Moment hierarchy for the spin-1/2 Heisenberg model on the J₁–J₂ body-centred cubic lattice, J = (1, −0.2)

Spins 1/2 sit on the infinite J₁–J₂ body-centred cubic lattice. Its 3D cell has one site (A), and A(1,0,0) is A shifted by (1,0,0) cells. Each cell's seven bonds form two symmetry classes:
class 1, J₁ = 1: A–A(1,0,0), A–A(0,1,0), A–A(0,0,1), A–A(1,1,1) (first neighbours, making a connected net)
class 2, J₂ = −0.2: A–A(1,1,0), A–A(1,0,1), A–A(0,1,1) (second neighbours, making separate nets)
H = Σ J Sᵢ·Sⱼ counts each bond once, with ħ = 1. Bound the ground-state energy per site, e.

Bounds and proved ranges are rounded outwards (lower ends down, upper ends up), and a tiny safety margin can shift even round values. Gaps and percentages come from the printed numbers.

Let c₁, c₂ be the means of ⟨S·S⟩ over each class. Then e = 4c₁ − 0.6 c₂. Adding angular momenta shows −c₂ ≥ −1/4 on a bond and 8c₁ ≥ −5/2 on an eight-arm star. Multiplying by 0.6 and 0.5 and summing gives e ≥ −1.4000.

Any state bounds e from above. These repeat a unit along the given cell vectors, perhaps with commuting or disjoint gates on top, so that interval arithmetic can evaluate them on the infinite lattice.
optimized unit | repeated by | e ≤
two unentangled spins | (1,1,0) (1,0,1) (0,1,1) | −1.15 + 10⁻⁶
two spins with 14 commuting gates exp(−iθSᶻSᶻ), one a bond, in local axes | (1,1,0) (1,0,1) (0,1,1) | −1.2731
one 16-site cluster | (2,2,0) (2,0,2) (0,2,2) | −1.2101
one 16-site cluster joined by four 4-site gates | (2,2,0) (2,0,2) (0,2,2) | −1.2447

The matrix ⟨P†Q⟩ over any list of operators is positive semidefinite in every state. A ground state averaged over symmetries keeps its energy, so entries can be equated under translations and 48 point operations, and many vanish or coincide by spin symmetries and time reversal. Optimizing over the remaining entries, or moments, is a semidefinite program, whose dual certificate is verified in interval arithmetic. The list is centred on A, with 1 included, and reach is the sum of an operator's sites' distances from the centre, in bonds. For example, with A, A(1,0,0), A(1,1,0) as sites 0 to 2, the matrix's real part, summed over components, includes
P \ Q | S₀ | S₁ | S₂ | iS₀×S₁ | iS₀×S₂
S₀ | 3/4 | c₁ | c₂ | −c₁ | −c₂
S₁ | c₁ | 3/4 | c₁ | c₁ | 0
S₂ | c₂ | c₁ | 3/4 | 0 | c₂
iS₀×S₁ | −c₁ | c₁ | 0 | 3/8 − (1/2)c₁ | (1/2)c₁
iS₀×S₂ | −c₂ | 0 | c₂ | (1/2)c₁ | 3/8 − (1/2)c₂

rung | operators added (how many) | moments | e ≥ | relative gap to −1.2731 | uncertified c₁, c₂ | seconds
1 | Sᵢ to reach 1 (15) | 6 | −3.4501 | 171% | −0.75, 0.75 | <0.1
2 | Sᵢ to reach 2 (65) | 21 | −3.4501 | 171% | −0.75, 0.75 | <0.1
3 | Sᵢ·Sⱼ on bonds to reach 3 (160) | 123 | −1.4551 | 14% | −0.33, 0.24 | 0.4
4 | Sᵢ×Sⱼ on bonds to reach 2 (50) | 160 | −1.3609 | 6.9% | −0.30, 0.24 | 0.7
5 | rank-2 SᵢSⱼ on bonds to reach 3 (160) | 313 | −1.3609 | 6.9% | −0.30, 0.24 | 1
6 | products of spins two steps apart to reach 2 (315) | 842 | −1.3246 | 4.0% | −0.30, 0.23 | 4
7 | Sᵢ to reach 3 (175); Sᵢ·Sⱼ on bonds to reach 4 (304); Sᵢ×Sⱼ on bonds to reach 3 (160); rank-2 SᵢSⱼ on bonds to reach 4 (304) | 1567 | −1.3095 | 2.9% | −0.29, 0.23 | 20
Rank 2 is the symmetric traceless part of the tensor product, and pairs two steps apart get all three products. The levels of an eight-arm star require 8c₁ ≥ −2.5, but rungs 1, 2 and 3 have −6.00, −6.00 and −2.64. Rung 4 has −2.40.

Starting from rung 6's −1.3246, each group of operators is either dropped or extended by one shell, and the extensions' gains were used to choose rung 7:
operators | e ≥ if dropped | next reach (how many) | moments | e ≥ if extended
Sᵢ | −1.3246 | 3 (175) | 870 | −1.3122
Sᵢ·Sⱼ on bonds | −1.3246 | 4 (304) | 1079 | −1.3246
Sᵢ×Sⱼ on bonds | −1.3246 | 3 (160) | 842 | −1.3194
rank-2 SᵢSⱼ on bonds | −1.3246 | 4 (304) | 1539 | −1.3246
products of spins two steps apart | −1.3609 | not run | – | –
Dropping products of spins two steps apart costs most, 0.0363 or 70% of that rung's gap. Of the extensions that were run, that of Sᵢ gains most, 0.0124 or 24% of that rung's gap. Adding Sᵢ·Sⱼ on bonds gained 1.995 at first, but none of that is lost by dropping them now.

Rung 7 raises the −1.4000 worked out above to −1.3095, with a separate certificate that isn't printed. So −1.3095 ≤ e ≤ −1.2731, which is 0.1231 to 0.1595 below the unentangled state's −1.15. Quantum Monte Carlo on 1000 sites at temperature 1/40 gives an uncertified −1.2901 ± 0.0003, 53% of the way from the lower bound to the upper. Minimizing and maximizing a mean under rung 6 and e ≤ −1.2731 bounds it too.
symmetry-averaged mean | rung 7, uncertified | best trial state | proved range
c₁ | −0.292 | −0.283 | −0.297 to −0.281
c₂ | 0.233 | 0.235 | ≥ 0.196
S·S on A–A(1,−1,0) (2 steps) | 0.224 | not run | 0.176 to 0.248
S·S on A–A(2,1,0) (2 steps) | −0.220 | not run | −0.257 to −0.159
S·S on A–A(2,−1,0) (3 steps) | −0.221 | not run | −0.281 to −0.105
S·S on A–A(2,1,−1) (3 steps) | 0.218 | not run | ≥ 0.108

At other values of J₂, rung 6 and a state with commuting gates, its repeating unit and angles chosen afresh for each row, give these bounds, beside the rung's uncertified means:
J₂ | e ≥ | e ≤ | relative gap | c₁ | c₂ | S·S on A–A(1,−1,0)
−0.8 | −1.7504 | −1.7015 | 2.9% | −0.29 | 0.24 | 0.23
−0.6 | −1.6072 | −1.5578 | 3.2% | −0.29 | 0.24 | 0.23
−0.4 | −1.4651 | −1.4150 | 3.5% | −0.30 | 0.24 | 0.23
0 | −1.1862 | −1.1324 | 4.8% | −0.30 | 0.23 | 0.22
0.2 | −1.0508 | −0.9933 | 5.8% | −0.30 | 0.22 | 0.21
0.6 | −0.8044 | −0.7210 | 12% | −0.28 | 0.17 | 0.18